Three different atoms in a one-dimensional trap

Atoms A, B and C of masses 6, 1 and 6 move on a continuous line, each in a harmonic trap with ħ = ω = 1. Pairs repel by gδ(x − x′), with g(AB) = 0, g(AC) = 1 and g(BC) = 0.5. E is the second level of odd parity of the internal motion, without the centre of mass's ½.

Bounds are rounded outwards (lower ones down, upper ones up). Gaps come from the printed numbers.

In mass-scaled coordinates this is a plane oscillator, where a pair of reduced mass μ makes a δ line of strength γ = g√μ: 1√3 = 1.7321 for AC and 0.5√(6/7) = 0.46291 for BC. Each ordering fills a wedge of angle φ, with cos²φ = (6/7) × 3/6² = 1/14 (74.50°) for BAC, cos²φ = (6/7) × (6/7)/1² = 36/49 (31.00°) for ABC and cos²φ = 3 × (6/7)/6² = 1/14 (74.50°) for ACB. Free levels are 2, 2, 4, 4, 4, 4, 6, 6, …, and hard cores on all three pairs give 1 + 180°/74.50° in ACB, so 2 ≤ E ≤ 3.417.

In the free states with (1, 0) and (0, 1) quanta along and across AB, √π V = 1.7321 × [[1/14, 0.2575], [0.2575, 13/14]] + 0.46291 × [[36/49, −0.4415], [−0.4415, 13/49]] ≈ [[0.464, 0.242], [0.242, 1.731]], with eigenvalues 0.419 and 1.776, so first order estimates 2 + 1.776/√π = 3.002.

Weinstein weakens each line by letting it act on only n Hermite modes. With G their free resolvent, each negative eigenvalue of 1/γ + G(ε) is a level lifted above ε. Take ε = 2.58 and the mode x exp(−x²/2), which leaves 1.08 for the motion across. On one line G = Γ(−0.29)/2Γ(0.21) = −0.50717. Between lines whose directions differ by θ, √π G = Σⱼ C(2j, j) 4⁻ʲ cos²ʲ⁻¹θ (cos²θ − 2j sin²θ)/(2j + 2 − ε):
AC and BC, θ = 180° − 74.50°: −√(1/14) × [−1/0.58 − (25/28)/1.42 − (153/1568)/3.42 − (55/6272)/5.42 − 0.000733/7.42 + …], so the whole series gives G = 0.35935.
On AC and BC, 1/γ + G = [[0.57735 − 0.50717, 0.35935], [0.35935, 2.16025 − 0.50717]], with eigenvalues −0.0076 and 1.73. Of two free levels under 2.58, one can stay, so E ≥ 2.58. At 2.63, [[0.156, 0.342], [0.342, 1.739]] lifts zero of two, too few.

Rayleigh–Ritz with polynomials in each wedge's polar coordinates gives upper bounds. Gaps are relative to the shift from 2, about 0.585.
n | trial functions | lower | upper | gap | time
1 | 6 | 2.583 | 2.681 | 17% | 60 ms
2 | 18 | 2.5848 | 2.5864 | 0.27% | 70 ms
4 | 60 | 2.584943 | 2.584966 | 0.0039% | 80 ms
8 | 126 | 2.5849607 | 2.5849641 | 0.00058% | 0.10 s
16 | 270 | 2.58496348 | 2.58496404 | 9.6×10⁻⁵% | 0.18 s
So 2.58496348 ≤ E ≤ 2.58496404. Eight modes give 2.219 without AC (whose trial ⟨V⟩ is 0.280) and 2.544 without BC (whose trial ⟨V⟩ is 0.050).

The same methods enclose the other low levels of this symmetry.
level | free | bounds (lower at n = 8) | all cores hard
lowest | 2 | [2.191157, 2.191160] | 1 + 180°/74.50° ≈ 3.416 in BAC
third | 4 | [4.056147, 4.056149] | 3 + 180°/74.50° ≈ 5.416 in BAC
fourth | 4 | [4.166619, 4.166623] | 3 + 180°/74.50° ≈ 5.416 in ACB
fifth | 4 | [4.485532, 4.485540] | 1 + 360°/74.50° ≈ 5.832 in BAC
sixth | 4 | [4.595695, 4.595699] | 1 + 360°/74.50° ≈ 5.832 in ACB

Scaling all couplings:
g(AC), g(BC) | lower at n = 16 | upper
0.1, 0.05 | 2.0940626 | 2.0940627
0.5, 0.25 | 2.3728821 | 2.3728823
2, 1 | 2.8142708 | 2.8142726
10, 5 | 3.2304687 | 3.2304760